Raising a lower bound a few operators at a time: 7 electrons in 5 orbitals of the radical cation of nitrous acid with its N–O1–H angle at 120°

HNO₂⁺, the radical cation of nitrous acid (SMILES ON=O, with its heavy atoms numbered from the left), with its N–O1–H angle set to 120°. It lies in the xy plane. Bond lengths in Å: N–O3 1.14; O1–H 1.00. We keep 7 electrons in 5 localized ROHF/cc-pVDZ orbitals of the doublet, and freeze the other 16. Filled in the mean field: 1 = σ(O1–H), 2 = π(N–O3), 3 = pz(O1). Half filled: 4 = π*(N–O3). Empty: 5 = σ*(O1–H).

Let a_p and b_p remove an up and a down electron from orbital p, and E_pq = a_p†a_q + b_p†b_q. Then H = Σ h_pq E_pq + ½ Σ (pq|rs) (E_pq E_rs − δ_qr E_ps) is defined by these rounded integrals, with h_pq = h_qp and (pq|rs) = (qp|rs) = (rs|pq). Any others are set to zero. That can drop small repulsion integrals. With that and the rounding, this H is only a model of the active space. Energies are in millihartree.
h11 = −4303, h22 = −3292, h33 = −3885, h44 = −3143, h55 = −2765, h12 = 19, h14 = −59, h15 = −500, h24 = −232, h45 = −18
(11|11) = 873, (11|22) = 263, (11|33) = 639, (11|44) = 328, (11|55) = 682, (22|22) = 614, (22|33) = 316, (22|44) = 562, (22|55) = 226, (33|33) = 710, (33|44) = 370, (33|55) = 495, (44|44) = 564, (44|55) = 273, (55|55) = 663
(12|12) = 3, (13|13) = 56, (14|14) = 11, (15|15) = 160, (23|23) = 2, (24|24) = 182, (25|25) = 2, (34|34) = 7, (35|35) = 19, (45|45) = 4
(11|12) = 21, (11|14) = 46, (11|15) = 111, (11|24) = 62, (11|25) = −8, (11|45) = 5, (22|12) = −9, (22|14) = −16, (22|15) = 33, (22|24) = −31, (22|25) = 14, (22|45) = −2, (33|12) = 3, (33|14) = 23, (33|15) = 151, (33|24) = 62, (33|25) = −4, (33|45) = 7, (44|12) = −8, (44|14) = −10, (44|15) = 50, (44|24) = 20, (44|25) = 11, (44|45) = 2, (55|12) = 17, (55|14) = 31, (55|15) = −9, (55|24) = 46, (55|25) = −14, (55|45) = −5
(12|14) = 3, (12|24) = −12, (13|23) = 2, (13|34) = 3, (13|35) = 26, (14|15) = 7, (14|24) = 2, (14|45) = 4, (15|24) = 8, (15|25) = 7, (15|45) = 11, (23|34) = 2, (24|25) = −6, (24|45) = 8, (34|35) = 2

E₀ is the lowest energy of this finite-basis H for 7 electrons with total spin 1/2. ⟨H⟩ is linear in the moments γ_pq = ⟨E_pq⟩ and Γ(pq|rs) = ⟨E_pq E_rs⟩ − δ_qr γ_ps, the spin-free one- and two-electron reduced density matrices (RDMs). As H is real, we can take the state to be real, with γ_pq = γ_qp and Γ(pq|rs) = Γ(rs|pq) = Γ(qp|sr). Minimizing ⟨H⟩ over all values of the moments that meet a chosen set of necessary conditions is a semidefinite program, and gives a lower bound (the variational 2-RDM method, or bootstrap).

Our operators are the excitations E_pq, the triplet excitations M_pq = √6 b_p†a_q, the singlet pairs S_pq = b_q a_p + b_p a_q, the triplet pairs T_pq = √6 a_q a_p, the hole pairs S† and T†, and c_p = √2 a_p and c†. The square roots only clear fractions. Averaging a state over all directions of its spin leaves γ and Γ unchanged, so we always do so, for trial states too. Then γ and Γ determine the averages of our operators' products. Normal ordering gives
⟨E_pq†E_rs⟩ = δ_pr γ_qs + Γ(qp|rs)
⟨M_pq†M_rs⟩ = 3δ_pr γ_qs − Γ(qp|rs) − 2Γ(qs|rp)
⟨S_pq†S_rs⟩ = Γ(pr|qs) + Γ(ps|qr)
⟨T_pq†T_rs⟩ = Γ(pr|qs) − Γ(ps|qr)
For holes, add 2δ_pq w_rs + 2δ_rs w_pq − δ_ps w_rq − δ_rq w_ps to each Γ(pq|rs), where w = δ − γ.

The N-representability conditions that we impose are:
- Sum rules, two for the number of electrons and one for the total spin: Σ γ_pp = 7, Σ_r Γ(pq|rr) = 6γ_pq and Σ Γ(pq|qp) = −12.
- Box bounds: 0 ≤ γ_pp ≤ 2, 0 ≤ Γ(pp|qq) ≤ 4, and any other γ is within ±1 and Γ within ±2.
- ⟨A†A⟩ ≥ 0 for each single operator A above.
- The square O†O has ⟨O†O⟩ ≥ 0 for every real combination O of the operators in a chosen basis, so that their moment matrix ⟨A†B⟩ is positive semidefinite. It has a block for each type of operator, and the constant 1 counts as type E. Complete blocks give the P (S, T), Q (S†, T†) and G (E, M) conditions.

This H is small enough to diagonalize, so we do that first. To make a trial state, we take the main kets of the exact lowest state, and optimize and round their amplitudes. This trial state, which we don't normalize, gives an upper bound. In its kets, pq creates the singlet pair a_p†b_q† + a_q†b_p†, pp creates a_p†b_p†, and a lone p creates a_p†.
ψ = 500|11 22 33 4⟩ − 38|22 33 55 4⟩ − 6|15 22 33 4⟩ − 5|11 22 55 4⟩ + 4|22 33 55 1⟩ − 3|11 24 33 5⟩ − 3|14 22 33 5⟩ + 3|15 33 44 2⟩ + 2|12 33 55 4⟩ + 2|22 33 44 5⟩
Its energy is U ≈ −16848.757, and its correlation energy, counted from its first ket, is 12.8. The orbitals hold 1.99, 2.00, 2.00, 1.00 and 0.01 electrons. By the gap we mean U minus the lower bound, and by a gain or loss a rise or fall of the lower bound. We also solve with complete blocks beforehand, and use that bound and E₀ to judge our progress and decide when to stop.

We start with the operators that come nearest to annihilating ψ, those whose ⟨A†A⟩ in ψ is under 0.2 times its average over all states with this number and spin:
Block E: all but the constant, E11, E22, E33, E41, E42, E43, E44, E51, E52, E53 and E54
Block M: all but M41, M42, M43, M44, M51, M52, M53 and M54
Block S: S15, S25, S35, S44, S45, S55
Block S†: all but S45† and S55†
Block T: T15, T25, T35, T45
Block T†: all but T45†
Block c: c5
Block c†: c1†, c2†, c3†
The bound is then −17420.

At each step we look for single operators or small groups that would rule out the current minimizer, and shortlist them, mainly by cheap estimates that use ψ. We try each candidate by solving again, and keep the one that raises the bound most per operator. Those that we show or work through are picked afterwards: the winner, and a sample that favours large gains and violations. Choices are made before rounding, and ties or very near ties are broken arbitrarily. Gains, losses and computed bounds follow from the rounded gaps, so a very small gain or loss shows as zero. Moments, matrix entries, weights and other diagnostics are each rounded from unrounded values, so they can disagree in the last digits, or show as zero when small. Numbers are computed in floating point unless they are called proved. Proved bounds are rounded outwards, and the windows between them come from the printed numbers, as do percentages. By the minimizer we mean the optimal moments, taken near their analytic centre if they aren't unique.

The dual solution is a certificate: it writes ⟨H⟩ as the bound plus nonnegative terms, such as weighted squares. A term's slack is its value in ψ, so the slacks add up to the gap and show where the bound, or ψ, falls short. In a tight certificate, an operator's square can therefore have a large weight only if the operator nearly annihilates ψ. A certificate's split into squares isn't unique, so squares that we quote in different places can come from different splits.

Step 1. The gap is 571. We try 48 candidates, and show 8.
Terms with most slack, taking at most one from each block: 160(2 + Γ(15|15)) has 296.
(a) The minimizer has Γ(33|45) = 2 (0.00 in ψ; coefficient 14 in ⟨H⟩, counting every term with this moment), Γ(34|53) = −1 (0.00 in ψ; coefficient 4 in ⟨H⟩), Γ(33|44) = 2, Γ(33|55) = 0, Γ(34|43) = −1 and Γ(35|53) = 0. For O = T35 − 0.6 T34,
⟨O†O⟩ = [Γ(33|55) − Γ(35|53)] + 0.36[Γ(33|44) − Γ(34|43)] − 1.2[Γ(33|45) − Γ(34|53)] = 0.00 + 1.08 − 3.60 = −2.52, against 1.1 in ψ.
Adding T34 gains 2.
(b) The minimizer has Γ(14|15) = −2 (0.00 in ψ; coefficient 14 in ⟨H⟩) and Γ(15|15) = −2 (−0.15 in ψ; coefficient 160 in ⟨H⟩). For A = M14, B = M15 and C = M51,
⟨A†A⟩ = 3γ44 − 2Γ(11|44) − Γ(14|41) = 0
⟨A†B⟩ = 3γ45 − 2Γ(11|45) − Γ(14|51) = 0, ⟨B†B⟩ = 3γ55 − 2Γ(11|55) − Γ(15|51) = 0
⟨A†C⟩ = −3Γ(14|15) = 6, ⟨B†C⟩ = −3Γ(15|15) = 6, ⟨C†C⟩ = 3γ11 − 2Γ(11|55) − Γ(15|51) = 6
So O = A + B − C has ⟨O†O⟩ = −18, against 5.1 in ψ.
Adding M51 would constrain Γ(15|15), Γ(15|45), Γ(15|24), Γ(14|15) and 5 more, whose box-bound terms have slack 296 + 44 + 32 + 28 + 34 = 434. It gains 414.
(c) The minimizer has Γ(14|15) = −2 (0.00 in ψ; coefficient 14 in ⟨H⟩), Γ(15|15) = −2 (−0.15 in ψ; coefficient 160 in ⟨H⟩), Γ(14|51) = −1 (0.00 in ψ; coefficient 14 in ⟨H⟩), γ11 = 2, γ44 = 1, γ45 = 1, γ55 = 0, Γ(14|41) = −1 and Γ(15|51) = 0. For O = E14 + E15 + E51,
⟨O†O⟩ = [γ44 + Γ(14|41)] + [γ55 + Γ(15|51)] + [γ11 + Γ(15|51)] + 2[γ45 + Γ(14|51)] + 2Γ(14|15) + 2Γ(15|15) = 0.00 + 0.00 + 2.00 + 0.00 − 4.00 − 4.00 = −6.00, against 1.7 in ψ.
Adding E51 would constrain Γ(15|15), Γ(15|45), Γ(15|24), Γ(14|15) and 2 more, whose box-bound terms have slack 296 + 44 + 32 + 28 + 30 = 430. It gains 435.
Gains from other candidates: M52 → 79; S11 → 336; S45† → 110; S55† → 428; c1 and c2 → 8.
We keep E51, which moves an electron from σ(O1–H) to σ*(O1–H). To see why E15 and E51 go together, note that E15|22 33 55 4⟩ = E51|11 22 33 4⟩. These kets have amplitudes −38 and 500 in ψ, so they cancel in E15 + 0.076 E51. Its square averages to 0.00058 in ψ, against 0.012 for E15 alone. The new certificate has E51 in the square of E15 + 0.16 E51 + 0.14 E45 + 0.1 E24 + …, with weight 509, and its cross terms with E51 supply all of the coefficient 160 of Γ(15|15) in ⟨H⟩.

In tables, O combines the new operators, and perhaps some already in the basis, so that its square has a negative average at the minimizer.

Step 2. The gap is 136.4. We try 34 candidates, and show 10.
Terms with most slack: 19(2 + Γ(35|35)) has 38; 16(2 + Γ(24|45)) has 32; 12(2 − Γ(24|25)) has 24.
The off-diagonal moments that lower the minimizer's energy most, relative to ψ, are Γ(35|35) = −2 (−0.02 in ψ; coefficient 19 in ⟨H⟩), γ45 = 1 (0.00 in ψ; coefficient −36 in ⟨H⟩) and Γ(24|45) = −2 (−0.01 in ψ; coefficient 16 in ⟨H⟩).
The minimizer has Γ(14|45) = −2 (0.00 in ψ; coefficient 8 in ⟨H⟩) and Γ(24|45) = −2 (−0.01 in ψ; coefficient 16 in ⟨H⟩). For A = M44, B = M15 and C = M25,
⟨A†A⟩ = 3γ44 − 3Γ(44|44) = 3.00
⟨A†B⟩ = −2Γ(14|45) − Γ(15|44) = 4.04, ⟨B†B⟩ = 3γ55 − 2Γ(11|55) − Γ(15|51) = 0.01
⟨A†C⟩ = −2Γ(24|45) − Γ(25|44) = 4.01, ⟨B†C⟩ = −2Γ(12|55) − Γ(15|52) = 0.00, ⟨C†C⟩ = 3γ55 − 2Γ(22|55) − Γ(25|52) = 0.00
So O = A − 0.9B − 0.9C has ⟨O†O⟩ = −11, against 3.0 in ψ.
Adding M44 would constrain Γ(24|45), Γ(14|45) and γ45, whose box-bound terms have slack 32 + 16 + 2 = 50. It gains 49.4.
Other candidates:
add | O | ⟨O†O⟩ | in ψ | gain
E41 | E45 + 0.8 E41 | −2.6 | 0.61 | 17.6
E42 | E45 + 0.8 E42 | −2.6 | 0.64 | 53.8
E44 | E45 − 0.6 E44 | −0.83 | 0.37 | 2.1
E53 | E34 + 0.6 E53 | −1.7 | 0.72 | 45.0
M42 | M25 + 0.8 M42 | −7.7 | 1.9 | 49.8
M52 | M25 − 0.6 M52 | −5.1 | 2.1 | 27.5
S33 | S55 + 0.6 S33 | −3.4 | 1.4 | 45.1
S45† | S22† − 0.9 S45† | −6.4 | 0.81 | 80.8
T14 | T15 − 0.6 T14 | −2.5 | 1.1 | 14.7
We keep S45†, which puts a singlet pair into π*(N–O3) and σ*(O1–H).

Step 3. The gap is 55.6. We try 27 candidates, and show 7.
Slack in each block or other part of the certificate, leaving out any that rounds to zero: box bounds 42, E 7, M 1, S 2, S† 4.
(a) The minimizer has Γ(35|35) = −2 (−0.02 in ψ; coefficient 19 in ⟨H⟩), γ33 = 2.00, γ55 = 0.03 and Γ(35|53) = −0.03. For O = E35 + 0.6 E53,
⟨O†O⟩ = [γ55 + Γ(35|53)] + 0.36[γ33 + Γ(35|53)] + 1.2Γ(35|35) = 0.00 + 0.71 − 2.40 = −1.69, against 0.69 in ψ.
Adding E53 would constrain Γ(35|35), whose box-bound term has slack 38. It gains 37.0.
(b) The minimizer has Γ(25|25) = −2 (0.00 in ψ; coefficient 2 in ⟨H⟩), γ22 = 2.00, Γ(22|55) = 0.05 and Γ(25|52) = −0.02. For O = M25 − 0.6 M52,
⟨O†O⟩ = [3γ55 − 2Γ(22|55) − Γ(25|52)] + 0.36[3γ22 − 2Γ(22|55) − Γ(25|52)] + 3.6Γ(25|25) = 0.01 + 2.13 − 7.20 = −5.06, against 2.1 in ψ.
Adding M52 would constrain Γ(25|25), whose box-bound term has slack 4. It gains 4.0. The new minimizer satisfies this square mainly by moving Γ(25|25) from −2 to −0.02.
(c) For O = E25 + 0.6 E52,
⟨O†O⟩ = [γ55 + Γ(25|52)] + 0.36[γ22 + Γ(25|52)] + 1.2Γ(25|25) = 0.01 + 0.71 − 2.40 = −1.68, against 0.72 in ψ.
Adding E52 would constrain Γ(25|25), whose box-bound term has slack 4. It gains 4.1.
Gains from other candidates: M53 → 37.5; S22 and S33 → 41.1; S33 → 37.1; S55† → 53.9.
We keep S55†, which puts a singlet pair into σ*(O1–H). Note that S11†|22 33 55 4⟩ = S55†|11 22 33 4⟩. These kets have amplitudes −38 and 500 in ψ, so they cancel in S11† + 0.076 S55†. Its square averages to 0.00006 in ψ, against 0.023 for S11† alone. The new certificate has S55† in the square of S11† + 0.15 S14† + 0.14 S33† + 0.08 S55† + …, with weight 411, and its cross terms with S55† supply all of the coefficient 19 of Γ(35|35) in ⟨H⟩.

If a square averages to −v at the minimizer, forcing it up to zero should raise the bound by about kv²/2, where k is its stiffness. A new operator often gains more than that, since it allows other squares too. One extra solve gives the stiffness of every square: 1/k = gᵀ(∇²Φ)⁻¹g, where g is the gradient of that average with respect to the independent moments, and Φ = −μ Σ log det is the interior-point solver's barrier, summed over the blocks and scalar inequalities, at the central path's point with μ = gap/200. These estimates can be a poor guide, so we leave them out at steps where box bounds account for much of the gap, and out of a step's table, or its set of worked examples, if that has an estimate far above the gap.

Step 4. The gap is 1.707. We try 26 candidates, and show 11.
Slack by part: E 0.42, M 0.13, S 0.17, S† 0.78, T† 0.21.
Terms with most slack: the square of S24† + 0.95 S14† + 0.66 S11† − 0.51 S22† + … with weight 29 has 0.66; the square of E24 + 0.33 E15 + 0.16 E45 − 0.13 E14 + … with weight 199 has 0.28; the square of T12† + 0.91 T14† + 0.88 T25† − 0.42 T15† + … with weight 14 has 0.18.
The minimizer has Γ(11|24) = 0.06 (0.00 in ψ; coefficient 124 in ⟨H⟩) and Γ(14|45) = −0.13 (0.00 in ψ; coefficient 8 in ⟨H⟩). For A = M11, B = M24, C = M15 and D = M44,
⟨A†A⟩ = 3γ11 − 3Γ(11|11) = 0.0012
⟨A†B⟩ = −Γ(11|24) − 2Γ(12|41) = −0.0007, ⟨B†B⟩ = 3γ44 − 2Γ(22|44) − Γ(24|42) = 0.004
⟨A†C⟩ = 3γ15 − 3Γ(11|15) = 0.0051, ⟨B†C⟩ = −2Γ(12|45) − Γ(15|42) = −0.0042, ⟨C†C⟩ = 3γ55 − 2Γ(11|55) − Γ(15|51) = 0.036
⟨A†D⟩ = −Γ(11|44) − 2Γ(14|41) = −0.024, ⟨B†D⟩ = −3Γ(24|44) = −0.095, ⟨C†D⟩ = −2Γ(14|45) − Γ(15|44) = 0.280, ⟨D†D⟩ = 3γ44 − 3Γ(44|44) = 3.00
So O = A + 0.8B − 0.7C + 0.1D has ⟨O†O⟩ = −0.011, against 0.040 in ψ.
Adding M44 would give the enlarged matrix the lowest eigenvalue −0.0067, whose eigenvector's square has stiffness 5100, which suggests a gain of 0.11. It gains 0.282.
Other candidates:
add | lowest eigenvector of the enlarged matrix | eigenvalue −v | eigenvector's square in ψ | k | kv²/2 | gain
E33 | 0.8 E24 − 0.5 E15 + 0.3 E45 − 0.02 E33 + … | −0.0015 | 0.0018 | 76000 | 0.086 | 0.150
E41 | 0.9 E45 − 0.3 E25 + 0.2 E21 + 0.2 E41 + … | −0.025 | 0.023 | 1800 | 0.56 | 0.539
E44 | 0.8 E24 − 0.6 E15 + 0.2 E45 − 0.04 E44 + … | −0.0016 | 0.0019 | 72000 | 0.092 | 0.164
M44, M51 | 0.9 M15 − 0.3 M24 + 0.1 M25 + 0.1 M55 + … | −0.027 | 0.022 | 3300 | 1.2 | 0.974
M51 | M15 + 0.2 M55 − 0.2 M21 − 0.07 M51 + … | −0.0030 | 0.00073 | 14000 | 0.063 | 0.177
M54 | 0.7 M14 + 0.4 M24 + 0.4 M11 − 0.05 M54 + … | −0.0015 | 0.015 | 3900 | 0.004 | 0.037
S11 | S55 − 0.2 S15 − 0.1 S25 + 0.07 S11 + … | −0.012 | 0.0008 | 4200 | 0.30 | 0.305
S14 | S45 + 0.1 S14 + 0.1 S55 − 0.07 S15 + … | −0.019 | 0.022 | 1600 | 0.29 | 0.219
S24 | S44 − 0.2 S45 − 0.07 S24 + … | −0.0042 | 0.0044 | 1900 | 0.017 | 0.032
T45† | 0.7 T14† + 0.5 T25† − 0.4 T12† + 0.07 T45† + … | −0.015 | 0.019 | 2600 | 0.29 | 0.387
We keep E41, which moves an electron from σ(O1–H) to π*(N–O3).

Step 5. The gap is 1.168. We try 29 candidates, and show 9.
Terms with most slack: the square of S11† + 0.79 S12† − 0.7 S25† + 0.63 S14† + … with weight 65 has 0.29; the square of E21 + 0.83 E45 − 0.72 E25 + 0.34 E15 + … with weight 28 has 0.23; the square of S15 − 0.47 S55 + 0.16 S45 + 0.14 S25 + … with weight 41 has 0.14.
(a) The minimizer has Γ(14|45) = −0.06 (0.00 in ψ; coefficient 8 in ⟨H⟩) and Γ(11|55) = 0.005 (0.001 in ψ). For A = M15, B = M51 and C = M44,
⟨A†A⟩ = 3γ55 − 2Γ(11|55) − Γ(15|51) = 0.034
⟨A†B⟩ = −3Γ(15|15) = 0.467, ⟨B†B⟩ = 3γ11 − 2Γ(11|55) − Γ(15|51) = 5.95
⟨A†C⟩ = −2Γ(14|45) − Γ(15|44) = 0.15, ⟨B†C⟩ = −2Γ(14|45) − Γ(15|44) = 0.15, ⟨C†C⟩ = 3γ44 − 3Γ(44|44) = 3.00
So O = A − 0.08B − 0.04C has ⟨O†O⟩ = −0.0089, against 0.0039 in ψ.
Adding M44 and M51 would give eigenvalue −0.010 and stiffness 7000, so we expect 0.35. They gain 0.448, and separately they gain 0.045 and 0.128.
(b) The minimizer has Γ(55|55) = 0.0075 (0.012 in ψ), Γ(11|11) = 1.99 and Γ(15|15) = −0.156. For O = S55 + 0.1 S11,
⟨O†O⟩ = 2Γ(55|55) + 0.02Γ(11|11) + 0.4Γ(15|15) = 0.0150 + 0.0398 − 0.0624 = −0.0076, against 0.0031 in ψ.
Adding S11 would give eigenvalue −0.011 and stiffness 3700, so we expect 0.22. It gains 0.253.
(c) The minimizer has Γ(14|25) = 0.029 (0.006 in ψ; coefficient 0 in ⟨H⟩). For A = T12† and B = T45†,
⟨A†A⟩ = 6 − 3γ11 − 3γ22 + Γ(11|22) − Γ(12|21) = 0.00072
⟨A†B⟩ = Γ(14|25) − Γ(15|24) = 0.062, ⟨B†B⟩ = 6 − 3γ44 − 3γ55 + Γ(44|55) − Γ(45|54) = 2.98
So O = A − 0.02B has ⟨O†O⟩ = −0.00057, against 0.00058 in ψ.
Adding T45† would give eigenvalue −0.0011 and stiffness 18000, so we expect 0.011. It gains 0.021.
Gains from other candidates: the constant → 0.033; E11 and E44 → 0.219; E42 → 0.106; E44 → 0.042; M44 → 0.045; M53 → 0.046.
We keep S11, which takes a singlet pair from σ(O1–H). Note that S55|22 33 55 4⟩ = S11|11 22 33 4⟩. These kets have amplitudes −38 and 500 in ψ, so they cancel in S55 + 0.076 S11. Its square averages to 0.00078 in ψ, against 0.024 for S55 alone. The new certificate has S11 in the square of S55 − 0.38 S15 − 0.09 S45 + 0.07 S11 + …, with weight 48.

Step 6. The gap is 0.915. We try 28 candidates, and show 6.
add | eigenvector | −v | in ψ | k | kv²/2 | gain
E11, E42, E54 | 0.9 E15 + 0.2 E24 + 0.2 E45 + 0.2 E14 + … | −0.0022 | 0.0015 | 48000 | 0.12 | 0.171
E42 | 0.9 E15 + 0.4 E45 − 0.3 E25 + 0.04 E42 + … | −0.0014 | 0.0024 | 46000 | 0.045 | 0.072
M44, M51 | 0.9 M15 + 0.4 M25 + 0.1 M45 − 0.08 M22 + … | −0.0042 | 0.0033 | 17000 | 0.15 | 0.210
M44, M51, M54 | 0.9 M15 + 0.3 M25 + 0.1 M45 + 0.1 M14 + … | −0.0050 | 0.0034 | 14000 | 0.18 | 0.280
S14 | 0.9 S55 + 0.5 S45 + 0.1 S44 + 0.06 S14 + … | −0.0019 | 0.0032 | 11000 | 0.020 | 0.037
S33 | S55 − 0.09 S15 + 0.08 S11 + 0.014 S33 + … | −0.00081 | 0.00046 | 110000 | 0.036 | 0.040
We keep M44 and M51. Note that M15|22 33 55 4⟩ = −M51|11 22 33 4⟩. These kets have amplitudes −38 and 500 in ψ, so they cancel in M15 − 0.076 M51. Its square averages to 0.00044 in ψ, against 0.035 for M15 alone. The new certificate has M51 in the square of M15 + 0.35 M25 − 0.16 M11 − 0.08 M51 + …, with weight 85, and its cross terms with M51 supply 39 of the coefficient 160 of Γ(15|15) in ⟨H⟩.

Step 7. The gap is 0.705. We try 23 candidates, and show 9.
Slack by part: E 0.18, M 0.22, S 0.01, S† 0.21, T† 0.09.
add | eigenvector | −v | in ψ | k | kv²/2 | gain
E11 | 0.9 E15 + 0.3 E21 − 0.3 E25 + 0.008 E11 + … | −0.00012 | 0.00052 | 500000 | 0.004 | 0.005
E42 | E15 + 0.2 E45 + 0.1 E21 + 0.05 E42 + … | −0.0025 | 0.0024 | 28000 | 0.088 | 0.155
E53 | E35 − 0.1 E31 + 0.05 E34 + 0.014 E53 + … | −0.00021 | 0.000041 | 240000 | 0.005 | 0.014
M41 | M25 + 0.2 M15 − 0.2 M21 − 0.024 M41 + … | −0.0017 | 0.0011 | 43000 | 0.062 | 0.087
M54 | M15 + 0.1 M11 + 0.08 M25 − 0.016 M54 + … | −0.00077 | 0.00070 | 150000 | 0.044 | 0.070
S12 | 0.9 S55 − 0.3 S15 − 0.2 S45 + 0.009 S12 + … | −0.00013 | 0.00063 | 97000 | 0.001 | 0.002
S14 | S55 − 0.1 S15 + 0.07 S11 + 0.03 S14 + … | −0.00066 | 0.00073 | 43000 | 0.009 | 0.008
S14, S33 | S55 + 0.08 S11 + 0.07 S44 − 0.04 S15 + … | −0.0015 | 0.00043 | 34000 | 0.038 | 0.040
T45† | T12† − 0.2 T25† − 0.2 T24† − 0.03 T45† + … | −0.0018 | 0.0016 | 33000 | 0.053 | 0.062
We keep E42, which moves an electron from π(N–O3) to π*(N–O3).

Step 8. The gap is 0.550. We try 27 candidates, and show 9.
(a) The minimizer has Γ(15|24) = −0.026 (−0.012 in ψ; coefficient 16 in ⟨H⟩). For A = E15, B = E51, C = E42 and D = E22,
⟨A†A⟩ = γ55 + Γ(15|51) = 0.01255
⟨A†B⟩ = Γ(15|15) = −0.1522, ⟨B†B⟩ = γ11 + Γ(15|51) = 1.987
⟨A†C⟩ = Γ(15|24) = −0.0260, ⟨B†C⟩ = Γ(15|42) = 0.002, ⟨C†C⟩ = γ22 + Γ(24|42) = 1.00
⟨A†D⟩ = Γ(15|22) = −0.044, ⟨B†D⟩ = Γ(15|22) = −0.04, ⟨C†D⟩ = Γ(22|24) = 0.00, ⟨D†D⟩ = γ22 + Γ(22|22) = 4.00
So O = A + 0.08B + 0.03C + 0.01D has ⟨O†O⟩ = −0.00028, against 0.00049 in ψ.
Adding E22 would give eigenvalue −0.00056 and stiffness 470000, so we expect 0.074. It gains 0.096.
(b) For A = T12† and B = T45†,
⟨A†A⟩ = 6 − 3γ11 − 3γ22 + Γ(11|22) − Γ(12|21) = 0.00030
⟨A†B⟩ = Γ(14|25) − Γ(15|24) = 0.044, ⟨B†B⟩ = 6 − 3γ44 − 3γ55 + Γ(44|55) − Γ(45|54) = 2.98
So O = A − 0.01B has ⟨O†O⟩ = −0.00028, against 0.000048 in ψ.
Adding T45† would give eigenvalue −0.00044 and stiffness 120000, so we expect 0.012. It gains 0.018.
Gains from other candidates: E11 → 0.095; E22 and E54 → 0.181; E33 → 0.096; E44 → 0.095; E52 → 0.009; M54 → 0.067; S14 and S33 → 0.021.
We keep E22, which counts the electrons in π(N–O3).

Step 9. The gap is 0.454. We try 20 candidates, and show 8.
Slack by part: E 0.060, M 0.213, S 0.007, S† 0.113, T† 0.061.
Terms with most slack: the square of M15 − 0.5 M11 + 0.34 M25 + 0.15 M55 + … with weight 97 has 0.12; the square of S11† + 0.57 S12† − 0.35 S15† + 0.32 S33† + … with weight 110 has 0.07; the square of E15 − 0.3 E25 + 0.27 E21 + 0.12 E24 + … with weight 247 has 0.05.
(a) The minimizer has Γ(15|24) = −0.017 (−0.012 in ψ; coefficient 16 in ⟨H⟩) and Γ(15|45) = −0.018 (−0.008 in ψ; coefficient 22 in ⟨H⟩). For A = E24, B = E15, C = E51 and D = E54,
⟨A†A⟩ = γ44 + Γ(24|42) = 0.000420
⟨A†B⟩ = Γ(15|42) = 0.001289, ⟨B†B⟩ = γ55 + Γ(15|51) = 0.01232
⟨A†C⟩ = Γ(15|24) = −0.01718, ⟨B†C⟩ = Γ(15|15) = −0.15153, ⟨C†C⟩ = γ11 + Γ(15|51) = 1.987
⟨A†D⟩ = Γ(24|45) = −0.0132, ⟨B†D⟩ = Γ(15|45) = −0.0184, ⟨C†D⟩ = γ14 + Γ(15|54) = 0.001, ⟨D†D⟩ = γ44 + Γ(45|54) = 1.00
So O = A + 0.55B + 0.05C + 0.02D has ⟨O†O⟩ = −0.000051, against 0.00019 in ψ.
Adding E54 would give eigenvalue −0.00049 and stiffness 460000, so we expect 0.055. It gains 0.085.
(b) The minimizer has Γ(15|45) = −0.018 (−0.008 in ψ; coefficient 22 in ⟨H⟩). For A = S55, B = S11 and C = S14,
⟨A†A⟩ = 2Γ(55|55) = 0.0235
⟨A†B⟩ = 2Γ(15|15) = −0.3031, ⟨B†B⟩ = 2Γ(11|11) = 3.97
⟨A†C⟩ = 2Γ(15|45) = −0.037, ⟨B†C⟩ = 2Γ(11|14) = 0.00, ⟨C†C⟩ = Γ(11|44) + Γ(14|41) = 0.99
So O = A + 0.08B + 0.04C has ⟨O†O⟩ = −0.0010, against 0.0012 in ψ.
Adding S14 would give eigenvalue −0.0010 and stiffness 22000, so we expect 0.011. It gains 0.011.
Gains from other candidates: E44 → 0.002; E53 → 0.013; M54 → 0.085; S12 → 0.004; S12, S14 and S33 → 0.095; T45† → 0.004.
We keep E54, which moves an electron from π*(N–O3) to σ*(O1–H).

With 10 operators added, the bound is −16849.126 and the gap is 0.369. We stop here, because little is left to gain in this way.

To judge what completing one block would gain, we can add up kv²/2 over the negative eigenvectors that it would have at the last minimizer:
block | lowest eigenvalue | Σ kv²/2 | gain
E | −0.00022 | 0.029 | 0.080
M | −0.0010 | 0.12 | 0.188
S | −0.0016 | 0.033 | 0.056
T | 0.0013 | 0 | 0.000
T† | −0.00017 | 0.002 | 0.005
Completing every block, which gives all of P, Q and G, would leave a gap of 0.132. Adding the T1 and T2 conditions as well, ⟨O†O + OO†⟩ ≥ 0 for every cubic O, would leave 0.043.

To see which of the first 8 choices still matter, we take each out of the final basis in turn:
operators | gain when added | loss if removed now
E51 | 435 | 0.867
S45† | 80.8 | 8.60
S55† | 53.9 | 41.9
E41 | 0.539 | 0.026
S11 | 0.253 | 0.005
M44, M51 | 0.210 | 0.374
E42 | 0.155 | 0.248
E22 | 0.096 | 0.133

The sum-of-squares certificate for the conditions that we chose, rounded to rational numbers and verified in exact arithmetic, proves E₀ ≥ −16849.126. These are some of its main squares:
weight | operator | slack
470 | S24† − 0.1 S22† − 0.07 S14† − 0.04 S44† + … | 0.004
406 | E15 − 0.17 E25 + 0.08 E51 + 0.05 E45 + … | 0.033
125 | S11† + 0.35 S33† + 0.18 S15† + 0.17 S12† + … | 0.010
122 | M15 + 0.22 M25 + 0.14 M55 − 0.12 M33 + … | 0.095
61 | M11 + 0.43 M25 + 0.34 M21 + 0.15 M22 + … | 0.043
4.2 | S55 − 0.6 S15 − 0.2 S45 + 0.18 S44 + … | 0.004
Since S24† puts an electron into the nearly full π(N–O3), it nearly annihilates ψ, and its square averages to only 0.0002 there.

With the trial state, we have proved −16849.126 ≤ E₀ ≤ −16848.756, a window of 0.370, or 2.9% of ψ's correlation energy. Our earlier diagonalization gave E₀ ≈ −16848.799, so the lower bound is off by 0.327 and the upper by 0.043.